Order of two Bloch levels at Γ in an orthorhombic lattice with space group Pca2₁

A particle in the infinite continuum has H = −∇² + V, with

V = 0.6 C₁ − 0.5 C₂ − 0.5 C₃ − 0.6 C₄
C₁ = cos y
C₂ = sin x sin y
C₃ = cos x sin y cos z
C₄ = cos y sin 2z

The coordinates are the phases bᵢ·r of the cell's reciprocal basis, so ∇² = ∂x² + 1.5∂y² + 0.5∂z², with energies in units of ħ²b₁²/2m. Reciprocal vectors G = (h, j, l) have integer entries, and |G|² = h² + 1.5j² + 0.5l².

At Bloch vector k = (0, 0, 0), sector A is even under (x, y, z) → (−x, −y, z + π), and odd under (−x + π, y, z + π). Sector B is even under (−x + π, y, z + π), and odd under (x + π, −y, z). Bound their lowest levels, E_A and E_B, and Δ = E_B − E_A.

Bounds are rounded outwards (lower ones down, upper ones up). Percentages and bounds on Δ come from the printed numbers.

Term by term V ≥ −(0.6×1 + 0.5×1 + 0.5×1 + 0.6×1) = −2.2, and subdividing the cell proves V ≥ v = −1.35.

Sector A has symmetrized waves of kinetic energy 1, 1.5, 1.5, …, of which twelve are needed.

function | kinetic energy t | mean square
f₁ = cos x | 1 | 1/2
f₂ = sin y cos z | 2 | 1/4
f₃ = cos x cos y | 2.5 | 1/4
f₄ = cos x sin 2z | 3 | 1/4
f₅ = cos x cos y sin 2z | 4.5 | 1/8
f₆ = sin 2x sin y | 5.5 | 1/4
f₇ = cos 2x sin y cos z | 6 | 1/8
f₈ = sin 2y cos z | 6.5 | 1/4
f₉ = cos x cos 2y | 7 | 1/4
f₁₀ = cos x cos 2y sin 2z | 9 | 1/8
f₁₁ = sin 2x sin 2y | 10 | 1/4
f₁₂ = cos 2x sin 2y cos z | 10.5 | 1/8

C₁f₁ = f₃
C₂f₁ = (1/2) f₆
C₃f₁ = (1/2) f₂ + (1/2) f₇
C₄f₁ = f₅
Vf₁ = −0.25 f₂ + 0.6 f₃ − 0.6 f₅ − 0.25 f₆ − 0.25 f₇
C₁f₃ = (1/2) f₁ + (1/2) f₉
C₂f₃ = (1/4) f₁₁
C₃f₃ = (1/4) f₈ + (1/4) f₁₂
C₄f₃ = (1/2) f₄ + (1/2) f₁₀
Vf₃ = 0.3 f₁ − 0.3 f₄ − 0.125 f₈ + 0.3 f₉ − 0.3 f₁₀ − 0.125 f₁₁ − 0.125 f₁₂

So f₁ has energy θ = 1, and squared couplings (after normalization) w₂ = 0.25²/2 = 0.03125, w₃ = 0.6²/2 = 0.18, w₅ = 0.6²/4 = 0.09, w₆ = 0.25²/2 = 0.03125 and w₇ = 0.25²/4 = 0.015625. Orthogonal to f₁ and f₃, H ≥ t + v ≥ 1.5 − 1.35 = 0.15. So E = 0.149 is a lower bound if the Schur complement of H − E on f₁ and f₃ is nonnegative. Each other function lowers that by at most the product of its couplings over t + v − E, which leaves 1/2 × [[a, b], [b, c]], with
a = 0.851 − 0.03125/0.501 − 0.09/3.001 − 0.03125/4.001 − 0.015625/4.501 ≥ 0.7473
c = 1.1755 − 0.045/1.501 − 0.0078125/5.001 − 0.045/5.501 − 0.0225/7.501 − 0.0078125/8.501 − (1/256)/9.001 ≥ 1.1314
b = 0.3
As a > 0 and ac ≥ b², E_A ≥ 0.149. From above, f₁ + u f₃ has energy (1 + 0.6 u + 1.25 u²)/(1 + 0.5 u²), and u = −0.37 gives E_A ≤ 0.889.

Sector B starts at t = 1, 1.5, 1.5, …, of which eleven are needed.

function | t | mean square
g₁ = sin x | 1 | 1/2
g₂ = cos x cos z | 1.5 | 1/4
g₃ = sin y | 1.5 | 1/2
g₄ = sin x cos y | 2.5 | 1/4
g₅ = sin x cos y sin 2z | 4.5 | 1/8
g₆ = cos 2x sin y | 5.5 | 1/4
g₇ = sin 2x sin y cos z | 6 | 1/8
g₈ = sin 2y | 6 | 1/2
g₉ = sin x cos 2y | 7 | 1/4
g₁₀ = cos x cos 2y cos z | 7.5 | 1/8
g₁₁ = sin 2y sin 2z | 8 | 1/4

C₁g₁ = g₄
C₂g₁ = (1/2) g₃ − (1/2) g₆
C₃g₁ = (1/2) g₇
C₄g₁ = g₅
Vg₁ = −0.25 g₃ + 0.6 g₄ − 0.6 g₅ + 0.25 g₆ − 0.25 g₇
C₁g₃ = (1/2) g₈
C₂g₃ = (1/2) g₁ − (1/2) g₉
C₃g₃ = (1/2) g₂ − (1/2) g₁₀
C₄g₃ = (1/2) g₁₁
Vg₃ = −0.25 g₁ − 0.25 g₂ + 0.3 g₈ + 0.25 g₉ + 0.25 g₁₀ − 0.3 g₁₁

Here θ = 1, and w₃ = 0.25² = 0.0625, w₄ = 0.6²/2 = 0.18, w₅ = 0.6²/4 = 0.09, w₆ = 0.25²/2 = 0.03125 and w₇ = 0.25²/4 = 0.015625. Keeping g₁ and g₃, with E = 0.124 below 1.5 − 1.35:
a = 0.876 − 0.18/1.026 − 0.09/3.026 − 0.03125/4.026 − 0.015625/4.526 ≥ 0.6596
c = 1.376 − 0.03125/0.026 − 0.09/4.526 − 0.03125/5.526 − 0.015625/6.026 − 0.045/6.526 ≥ 0.139
b = −0.25
As a > 0 and ac ≥ b², E_B ≥ 0.124. From above, g₁ + u g₃ has energy (1 − 0.5 u + 1.5 u²)/(1 + u²), and u = 0.41 gives E_B ≤ 0.897.

So far −0.765 ≤ Δ ≤ 0.748, which leaves the order open. Now let P project on a sector's n functions of least kinetic energy, listed above or not. Ritz's upper bound ignores the rest. Schur's lower bound keeps the couplings to them, but lowers V to −1.35 among them. Aronszajn's lowers W = V + 1.35 ≥ 0 to WP(PWP)⁻¹PW, and also bounds the second level, which Temple's inequality needs.

sector | n | Ritz (upper) | Schur | Aronszajn | Temple | (upper − best lower)/splitting | time
A | 1 | 1.00 | 0.14 | 0.14 | no bound | 1432% | 4 ms
A | 3 | 1.00 | 0.44 | 0.54 | no bound | 766% | 4 ms
A | 10 | 0.857 | 0.801 | 0.806 | 0.378 | 85% | 4 ms
A | 24 | 0.8206 | 0.8189 | 0.8189 | 0.7870 | 2.8% | 6 ms
A | 53 | 0.819223 | 0.819187 | 0.819188 | 0.817965 | 0.058% | 12 ms
A | 117 | 0.81919117 | 0.81919083 | 0.81919083 | 0.81917228 | 0.00057% | 33 ms
B | 1 | 1.00 | 0.06 | 0.12 | no bound | 1465% | 4 ms
B | 4 | 0.89 | 0.56 | 0.62 | −1.39 | 450% | 4 ms
B | 9 | 0.796 | 0.742 | 0.747 | 0.406 | 82% | 4 ms
B | 22 | 0.7615 | 0.7586 | 0.7587 | 0.7206 | 4.7% | 5 ms
B | 49 | 0.759208 | 0.759133 | 0.759134 | 0.757254 | 0.12% | 11 ms
B | 112 | 0.75914116 | 0.75914062 | 0.75914063 | 0.75911722 | 0.00088% | 30 ms

Hence −0.06005054 ≤ Δ ≤ −0.06004967, and B is lower. Among all the levels at this k (uncertified), E_A is band 5 and E_B is band 4.

First-order perturbation theory gives Δ = 0, missing the splitting. Second order gives 1 − 0.03125/1 − 0.18/1.5 − 0.09/3.5 − 0.03125/4.5 − 0.015625/5 ≈ 0.81297 for A, which is provably too low, by about 10% of |Δ|. For B it gives 1 − 0.0625/0.5 − 0.18/1.5 − 0.09/3.5 − 0.03125/4.5 − 0.015625/5 ≈ 0.71922, which is provably too low, by about 66% of |Δ|.

Against E_A ≈ 0.8192, at n = 10 the Ritz value, 0.8568, is 0.0376 too high and the Schur bound, 0.8014, is 0.0178 too low. The omitted part of the state has mean kinetic energy 4.9 and mean potential −0.1 (uncertified), where the bound assumes −1.35. Giving every omitted function the least of their kinetic energies, 4.5, makes the Schur bound 0.7916, which multiplies its error by 1.6. Using the floor −2.2 instead makes the Schur bound 0.7742, which multiplies its error by 2.5.